The equation of state of the Hubbard model on the chain of edge-sharing hexagons

Spin-½ electrons move on an infinite one-dimensional lattice with sites A, B, C and D in each cell. Each cell's bonds, with the far end's cell offset in brackets, are of two types:
  α (legs): A–B, C–D, B–A(1), D–C(1), with t = 1
  β (rungs): A–C, with t = 0.5
Coordination numbers are 3 for A and C, and 2 for B and D.

  H = −Σ_bonds t T_ij + Σ_sites U d_i,

with T_ij = Σ_σ (c†_iσ c_jσ + h.c.), n_i = n_i↑ + n_i↓ and d_i = n_i↑ n_i↓. Here U = 2. Let e(n) be the ground-state energy per site at n electrons per site. What do bounds on it prove about the chemical potential, the charge gap at n = 1/2 and phase separation?

Bounds are rounded outwards (lower ones down, upper ones up), the lines' intercepts down and trial values Φ up. Percentages come from the printed numbers.

Lower bounds come from Anderson's argument. In a symmetry-averaged state equivalent terms have equal means, so one cell of H − μ Σ n_i has the same mean as any cluster operator h with the same total coefficient for each type of term. That mean is at least the lowest level of h over all particle numbers. The equivalent sites are A ~ C and B ~ D. The coefficients are optimized on the sites B0 A1 B1 C1, and then on A0 B0 C0 D0 A1 B1 C1 D1, there with T_ij and S_i·S_j allowed on further pairs (S_i the spin at i), in 6 s a point. Sites are named by position, so B1 is site B of cell 1. Upper bounds are from matrix-product states of bond dimension up to 56. The gap between the two is given relative to the energy that the upper bound gains over uncorrelated sites, filled at random so as to minimize just the on-site terms.

At n = 1/2, with sites numbered from 1 as listed, the coefficients on four sites, at μ = −1.22, round to
  h = −4(T_12 + T_23)/2 − 0.5 T_24 + 4.16 d_2 − 0.16 d_4 + 4(d_1 + d_3)/2 + 2.51 n_2 − 0.07 n_4 + 2.44(n_1 + n_3)/2.
With 0, 1, 2, … electrons the lowest levels are about 0.00, −1.13, −1.694, −1.687, −1.672, 0.21, 3.11, 9.48, 17.76. The proved minimum gives e ≥ [−1.6942 − 1.22 × 2]/4 ≥ −1.034.

The table's other lower bounds, including all those on 8 sites, come from separate certificates that are not shown. Unless stated otherwise, what follows uses the better lower bound in each row. Each certificate holds at every density, as a line of slope μ below e(n).
n | lower bound, 4 sites | lower bound, 8 sites | upper bound | uncorrelated sites | gap | the better bound's line
1/8 | −0.284 | −0.284 | −0.272 | 0 | 4.4% | −0.001 − 2.266n
1/4 | −0.567 | −0.547 | −0.496 | 0 | 10% | −0.067 − 1.92n
1/2 | −1.034 | −0.915 | −0.821 | 0 | 11% | −0.373 − 1.084n
5/8 | −1.165 | −1.016 | −0.914 | 0 | 11% | −0.64 − 0.602n
3/4 | −1.183 | −1.064 | −0.956 | 0 | 11% | −0.926 − 0.184n
1 | −1.054 | −1.002 | −0.871 | 0 | 15% | −2.068 + 1.066n
5/4 | −0.683 | −0.564 | −0.456 | 0.500 | 11% | −3.298 + 2.187n
Exactly, e(0) = 0 and e(2) = 2.

Since e is convex, its slopes on either side of n lie between those of any chords to a lower and a higher density. The best chords give:
  n = 1/8: μ ≥ (−0.284 − 0)/0.125 ≥ −2.28 and μ ≤ (−0.496 + 0.284)/0.125 ≤ −1.69
  n = 1/4: μ ≥ (−0.547 − 0)/0.25 ≥ −2.19 and μ ≤ (−0.821 + 0.547)/0.25 ≤ −1.09
  n = 1/2: μ ≥ (−0.915 + 0.496)/0.25 ≥ −1.68 and μ ≤ (−0.956 + 0.915)/0.25 ≤ −0.16
  n = 5/8: μ ≥ (−1.016 + 0.496)/0.375 ≥ −1.39 and μ ≤ (−0.871 + 1.016)/0.375 ≤ 0.39
  n = 3/4: μ ≥ (−1.064 + 0.821)/0.25 ≥ −0.98 and μ ≤ (−0.871 + 1.064)/0.25 ≤ 0.78
  n = 1: μ ≥ (−1.002 + 0.956)/0.25 ≥ −0.19 and μ ≤ (−0.456 + 1.002)/0.25 ≤ 2.19
  n = 5/4: μ ≥ (−0.564 + 0.871)/0.25 ≥ 1.22 and μ ≤ (2 + 0.564)/0.75 ≤ 3.42
The charge gap at n = 1/2, the jump of the slope, is at most −0.16 + 1.68 = 1.52. Chords cannot show that it is positive.

If two densities coexist, e is linear between them. That rules out these pairs, and any that enclose them:
  1/8 and 1/2: mixed with weights 2/3 and 1/3, they have energy at least −0.495, but e(1/4) ≤ −0.496;
  1/4 and 3/4: mixed with weights 1/2 and 1/2, they have energy at least −0.806, but e(1/2) ≤ −0.821;
  3/4 and 5/4: mixed with weights 1/2 and 1/2, they have energy at least −0.814, but e(1) ≤ −0.871;
  1 and 2: mixed with weights 3/4 and 1/4, they have energy at least −0.252, but e(5/4) ≤ −0.456.

At a given μ the density minimizes e − μn. A line a + sn and a trial value Φ of e − μn then require a + (s − μ)n ≤ Φ.
  At μ = −1.5 the state with n = 1/4 reaches −0.121, so n ≥ (−0.121 + 0.001)/(−2.266 + 1.5) ≥ 0.15 and n ≤ (−0.121 + 0.640)/(−0.602 + 1.5) ≤ 0.58.
  At μ = −0.5 the state with n = 5/8 reaches −0.601, so n ≥ (−0.601 + 0.373)/(−1.084 + 0.5) ≥ 0.39 and n ≤ (−0.601 + 2.068)/(1.066 + 0.5) ≤ 0.94.
  At μ = 0.5 the state with n = 1 reaches −1.371, so n ≥ (−1.371 + 0.640)/(−0.602 − 0.5) ≥ 0.66 and n ≤ (−1.371 + 3.298)/(2.187 − 0.5) ≤ 1.15.
  At μ = 1.5 the state with n = 1 reaches −2.371, so n ≥ (−2.371 + 0.926)/(−0.184 − 1.5) ≥ 0.85 and n ≤ (−2.371 + 3.298)/(2.187 − 1.5) ≤ 1.35.